A lower bound worked in full for thiozone (S₃), (4e, 3o)

The model geometry is C2v, with these bond lengths in Å: S1–S2, S2–S3 1.93. Angle: S1–S2–S3 118°. H is the Coulomb Hamiltonian of 4 electrons in the 3 natural orbitals of a ¹A₁ CASSCF/def2-SVP solution, with 22 inner orbitals (11 a₁, 1 a₂, 2 b₁, 8 b₂) kept full.

Orbitals (C2v labels; main atomic weights):
1 (b₁): π(S–S); S2 3p 70%, S1/S3 3p 29%
2 (a₂): nonbonding π; S1/S3 3p 99%
3 (b₁): π*(S–S); S1/S3 3p 70%, S2 3p 29%

With E_pq = Σ_σ a†_pσ a_qσ, and leaving out the constant energy of the nuclei and inner orbitals, H = Σ h_pq E_pq + ½ Σ (pq|rs)(E_pq E_rs − δ_qr E_ps). The integrals below, rounded to whole millihartrees (mEh), define this finite model, whose lower bounds say nothing about the continuum. Those not related to them by permutation symmetry are zero.
h₁₁ = −1395, h₂₂ = −1153, h₃₃ = −1081, h₁₃ = −51
(11|11) = 379, (22|22) = 314, (33|33) = 306, (11|22) = 273, (11|33) = 303, (22|33) = 300
(12|12) = 55, (13|13) = 62, (23|23) = 115
(11|13) = 64, (12|23) = −73, (13|22) = −30, (13|33) = 1

Enclose its lowest singlet energy E by a trial state and a certificate short enough to check.

Energy bounds are rounded outwards (lower ones down, upper ones up), and floors on eigenvalues are rounded down. Gaps come from the printed energies.

The determinant Φ with occupations |220⟩ has E₀ = 2h₁₁ + 2h₂₂ + (11|11) + (22|22) + 4(11|22) − 2(12|12) = −3421. These orthogonal functions have its spin:
E₃₂²Φ/2, with coupling to Φ (23|23) = 115, lies −2h₂₂ + 2h₃₃ − (22|22) + (33|33) − 4(11|22) + 4(11|33) + 2(12|12) − 2(13|13) = 242 above it
E₃₁²Φ/2, with coupling to Φ (13|13) = 62, lies −2h₁₁ + 2h₃₃ − (11|11) + (33|33) − 4(11|22) + 4(22|33) + 2(12|12) − 2(23|23) = 543 above it
On Φ and these, H − E₀ has the lower triangle [0; 115, 242; 62, 55, 543]. The coefficients 1, −0.38, −0.07 give E ≤ −3421 − 55.5485/1.1493 ≤ −3469.33. Full CI, which is numerically exact, gives E ≤ −3469.336, so the correlation energy E₀ − E is 48.336 mEh.

On 4 electrons, H is a sum over pairs of K = (h + h′)/3 + v, where h and h′ act on the pair's two electrons and v is their repulsion. A singlet has on average 3 singlet and 3 triplet pairs. Each costs at least K's lowest eigenvalue for its spin (the D condition). The normalized pair 11 has 2×(−1395)/3 + 379 = −551.0, and 12 has (−1395 − 1153)/3 + 273 ± 55. Here are K's blocks, as rounded lower triangles, each with a floor on its eigenvalues that was proved by exact elimination.
Singlet 11, 13, 22, 33: [−551.0; 66.5, −460.3; 55.0, −103.2, −454.7; 62.0, −22.6, 115.0, −414.7] ≥ −642.2
Singlet 12, 23: [−521.3; −120.0, −329.7] ≥ −579.1
Triplet 12, 23: [−631.3; −26.0, −559.7] ≥ −639.8
Triplet 13: at least −584.4
So E ≥ −3×642.2 − 3×639.8 = −3846.0, a gap of 779% of the correlation energy.

Holes give the Q condition. The full shell has the Fock elements F₁₁ = −1395 + 379 + 2×273 − 55 + 2×303 − 62 = 19, F₂₂ = −1153 + 314 + 2×273 − 55 + 2×300 − 115 = 137, F₃₃ = −1081 + 306 + 2×303 − 62 + 2×300 − 115 = 254 and F₁₃ = 27, and the energy tr(h + F) = −3219. Its 2 holes have −F for h and the same repulsion, and form one singlet pair.
Singlet 11, 13, 22, 33: [341.00; 52.33, 92.00; 55.00, −103.24, 40.00; 62.00, −36.77, 115.00, −202.00] ≥ −250.34
Singlet 12, 23: [172.00; −130.00, 24.00] ≥ −51.59
So E ≥ −3219 − 250.34 = −3469.34, which is exact but for rounding, since any state of one pair is allowed.